64 electrons with spin and two valleys in a two-dimensional parabolic dot

N = 64 electrons with spin and two valleys have H = Σ½(pᵢ² + rᵢ²) + ΣV(rᵢⱼ) on ℝ², in oscillator units, with V = 4/r for each of 2016 pair distances r. E is the ground-state energy.

Bounds are rounded outwards (lower ones down, upper ones up), and the constants in the tangent bound in the safe direction. Gaps come from the printed numbers.

Filling shells gives 4 × 1 + 8 × 2 + 12 × 3 + 16 × 4 + 20 × 5 + 4 × 6 = 244 for V = 0, of which 243 is internal. Keeping fractions x of the internal kinetic energy and y of the trap leaves 243√(xy).

Tangent: convexity in r² gives 1/r ≥ 3/(2 × 6.45) − r²/(2 × 6.45³). Over 2016 pairs that uses 64 × 4/6.45³ ≤ 0.954028 of the trap, so E ≥ 1 + 243√0.045972 + 12096/6.45, at least 1928.45.

Pairs: give them 0.8 of the kinetic energy and 0.99 of the trap, as 1.6p²/64 + 0.99r²/128 + 4/r each. Its levels are certified to be at least 0.9658 if even and 0.9664 if odd, and the Young diagram [4¹⁶] allows the most even pairs, (2016 − 384)/2 = 816. So E ≥ 1 + 243√(0.2 × 0.01) + 816 × 0.9658 + 1200 × 0.9664 ≥ 1959.64. Giving them everything, as Hall and Post do, yields 1961.31, which is better.

Onsager: centre a countercharge 64 on the centre of mass, ρ = 0, with surface density ∝ √(8.5² − ρ²). In the plane its potential is at least 48π(1 − ρ²/144.5)/8.5, and its self-energy is 1228.8π/8.5. Spreading each electron on a sphere of radius 8.5/√192 costs at most √192/8.5. As field energy is positive, ΣV + 0.98219 × ½Σρᵢ² ≥ 4 × (681.245 − 104.331) up to rounding, so E ≥ 1 + 243√0.01781 + 2307.656, at least 2341.08.

From above, average the C(24, 4) determinants of least quanta at internal frequency Ω. By relative quanta q, with 1/r in units of √(πΩ/2):
q | pairs | ⟨1/r⟩ | product
0 | 211.103 | 1 | 211.103
1 | 448.738 | 1/2 | 224.369
2 | 278.357 | 1/2 | 139.179
3 | 410.401 | 3/8 | 153.900
4 | 201.160 | 3/8 | 75.435
5 | 244.983 | 5/16 | 76.557
6 | 97.660 | 5/16 | 30.519
7 | 90.401 | 35/128 | 24.719
8 | 24.106 | 35/128 | 6.591
9 | 8.738 | 63/256 | 2.150
10 | 0.353 | 63/256 | 0.087
The sum is 944.609, so the energy is 1 + 121.5(Ω + 1/Ω) + 4735.567√Ω, and Ω = 0.14 gives E ≤ 2657.76.

Relative to the shift 2657.76 − 244, the gaps are 30% for the tangent, 29% for pairs and 13% for Onsager, so 2341.08 ≤ E ≤ 2657.76.

For other N:
N | free | tangent point | tangent bound | radius | Onsager | Ω | upper
32 | 88 | 5.1 | 600.82 | 6.8 | 685.70 | 0.16 | 824.60
63 | 238 | 6.4 | 1878.55 | 8.5 | 2277.06 | 0.14 | 2587.88
65 | 250 | 6.45 | 1979.77 | 8.55 | 2405.81 | 0.14 | 2728.36
128 | 688 | 8.1 | 6153.13 | 10.7 | 7806.95 | 0.12 | 8524.05